Josephson array at offset charge 2/5 on the rectangular lattice: moment bootstrap

On the infinite rectangular lattice, each site has a phase θ and an integer charge n = −i∂/∂θ. A site has 2 horizontal bonds and 2 vertical bonds. With ν = n − 2/5 and θ_ij = θ_i − θ_j,
H = ½ Σ ν_i² − (1/8) Σ_horizontal cos θ_ij − (1/16) Σ_vertical cos θ_ij.
Bound the ground-state energy per site, e.

Bounds and proved ranges are rounded outwards (lower ends down, upper ends up). Gaps come from the rounded bounds.

A first lower bound is an uncertainty relation. Let C + iS = (1/8) Σ_horizontal exp i(θ − θ_j) + (1/16) Σ_vertical exp i(θ − θ_j) around a site, so that C² + S² ≤ 9/64. For A = ν − i(0.8)S, A†A ≥ 0 reads ν² ≥ 0.8C − 0.64S². A site's energy is at least ½ν² − ½C ≥ 0.32C² − 0.1C − 0.045, so e ≥ −0.053. Using instead ν² ≥ 0.16 and C ≤ 3/8 gives −0.1075.

Trial states give the upper bounds 0.0619 from a mean-field product with ⟨n⟩ = 0.27 and |⟨exp iθ⟩| = 0.54; 0.0585 from a product of clusters of 4 sites.

The bootstrap works with the moments of a large periodic lattice's ground state, which stays a ground state when averaged over the space group, complex conjugation and the global phase. Let 1 be a neighbour of site 0 across a horizontal bond and 2 be a neighbour across a vertical bond, with a prime for another such neighbour, and average over the choices. Products are Weyl-ordered. Then
e = ½⟨ν²⟩ − (1/8)⟨cos(θ₀ − θ₁)⟩ − (1/16)⟨cos(θ₀ − θ₂)⟩.
Minimizing this under constraints that the ground state obeys gives a lower bound. For any operators O, the matrix ⟨O†O′⟩ is positive (positivity), and ⟨[H, O]⟩ = 0 (stationarity). As no O can lower the energy, the matrix G(O, O′) = ½⟨O†[H, O′] + O′†[H, O]⟩ is positive too (stability). For example,
⟨[H, ν₀ exp i(θ₀ − θ₁)]⟩ = −1/16 − (1/16)⟨cos(θ₁ − θ₁′)⟩ − (1/16)⟨cos(θ₁ − θ₂)⟩ − ⟨ν₀ν₁ cos(θ₀ − θ₁)⟩ + ⟨ν₀² cos(θ₀ − θ₁)⟩ + (1/16)⟨cos(2θ₀ − 2θ₁)⟩ + (1/16)⟨cos(2θ₀ − θ₁ − θ₁′)⟩ + (1/16)⟨cos(2θ₀ − θ₁ − θ₂)⟩ = 0
⟨[H, ν₀ exp i(θ₀ − θ₂)]⟩ = −1/32 − (1/8)⟨cos(θ₁ − θ₂)⟩ − (1/32)⟨cos(θ₂ − θ₂′)⟩ − ⟨ν₀ν₂ cos(θ₀ − θ₂)⟩ + ⟨ν₀² cos(θ₀ − θ₂)⟩ + (1/32)⟨cos(2θ₀ − 2θ₂)⟩ + (1/8)⟨cos(2θ₀ − θ₁ − θ₂)⟩ + (1/32)⟨cos(2θ₀ − θ₂ − θ₂′)⟩ = 0
G(exp(iθ), exp(iθ)) = 1/2 + ⟨ν⟩
G(exp(−iθ), exp(−iθ)) = 1/2 − ⟨ν⟩
G(exp i(θ₀ − θ₁), exp i(θ₀ − θ₁)) = 1

The first rung is positivity for the operators 1, ν₀, and ν_j and exp ±iθ_0j for the 4 neighbours j of site 0. Later rungs add stationarity and stability, which grow with the moments in use, and these groups of operators (not counting any that the first rung has):
phases (25 operators): exp iθ within three steps
far (32 operators): ν and exp iθ_ij on bonds with an end within one step
two-step (28 operators): exp iθ_ik for two-step paths ijk that contain site 0
doubles (44 operators): exp 2iθ_ij on bonds at site 0, and exp ±i(θ_ji + θ_jk) for paths ijk that contain site 0
kicks (52 operators): exp iθ_i times 1, ν_i, ν_j or exp iθ_ij, and adjoints, on the same bonds
currents (16 operators): ν_i exp ±iθ_ij there
integers: ⟨O†N(N − 1)O′⟩ is positive for phase factors O, as N = n₀ or n₀ + n_j is a whole number
Each dual certificate is checked in interval arithmetic. Its residual is controlled by a priori bounds from ⟨ν²⟩ ≤ 0.54, which holds because e is at most the energy of n = 0.

Each row keeps the earlier constraints. Where there was a choice, the first column shows the gap that each candidate would leave, and the best was taken. Gaps to 0.0585 are relative to the best trial state's gain over the state n = 0, which is 0.08 − 0.0585 = 0.0215.
gap if added | added | moments | largest matrix | e ≥ | gap | seconds (other candidates excluded)
– | first rung | 23 | 14 | −0.0380 | 449% | 0.01
phases 449%, far 434%, two-step 395%, doubles 383%, kicks 346%, currents 347%, integers 251%, stationarity 449%, stability 449% | integers | 111 | 14 | 0.0046 | 251% | 0.03
phases 247%, far 233%, two-step 207%, doubles 194%, kicks 100%, currents 102%, stationarity 230%, stability 251% | kicks | 139 | 26 | 0.0369 | 100% | 0.06
phases 100%, far 100%, two-step 99%, doubles 100%, currents 90%, stationarity 88%, stability 100% | stationarity | 139 | 26 | 0.0395 | 88% | 0.07
phases 88%, far 85%, two-step 87%, doubles 88%, currents 85%, stability 88% | currents | 142 | 30 | 0.0403 | 85% | 0.08
phases 85%, far 70%, two-step 66%, doubles 80%, stability 85% | two-step | 409 | 58 | 0.0443 | 66% | 0.3
phases 66%, far 61%, doubles 63%, stability 66% | far | 562 | 90 | 0.0453 | 61% | 0.6
phases 61%, doubles 58%, stability 61% | doubles | 912 | 134 | 0.0460 | 58% | 1
phases 58%, stability 58% | phases | 954 | 134 | 0.0460 | 58% | 1
– | stability | 1099 | 134 | 0.0460 | 58% | 2
The last rung has 76 stationarity equations. Its gap is 326% without integers, 80% without currents, 67% without two-step, 65% without stationarity, 63% without far, 61% without doubles and still 58% without any one of kicks, stability or phases.

Some optimal moments of the first and last rungs follow. They are uncertified, and quantities at an optimum use their unrounded values. Extremizing a moment on the last rung, with the energy held below the best trial state's, proves a range for it. A dash marks a first-rung moment that isn't in e.
moment | first rung | last rung | proved range
⟨ν⟩ | – | −0.11 | −0.34 to 0.12
⟨ν²⟩ | 0.06 | 0.24 | 0.18 to 0.29
⟨cos(θ₀ − θ₁)⟩ | 0.36 | 0.39 | 0.19 to 0.49
⟨cos(θ₀ − θ₂)⟩ | 0.35 | 0.36 | 0.09 to 0.47
⟨ν₀ν₁⟩ | – | −0.04 | −0.17 to 0.13
⟨cos(2θ₀ − 2θ₁)⟩ | – | 0.01 | −0.08 to 0.10
The mean charge ⟨n⟩ = ⟨ν⟩ + 2/5 is strictly between 0 and 1, which excludes a Mott insulator of integer filling. In all, 0.0460 ≤ e ≤ 0.0585.

With integers, kicks, stationarity, currents and two-step added, at other Josephson couplings:
factor | e ≥ | trial state's e | ⟨ν⟩
1/4 | 0.079354 | 0.079391 | −0.4001 to −0.3985
1/2 | 0.0762 | 0.0776 | −0.41 to −0.16
2 | −0.044 | −0.014 | −0.32 to 0.25
4 | −0.260 | −0.208 | −0.34 to 0.33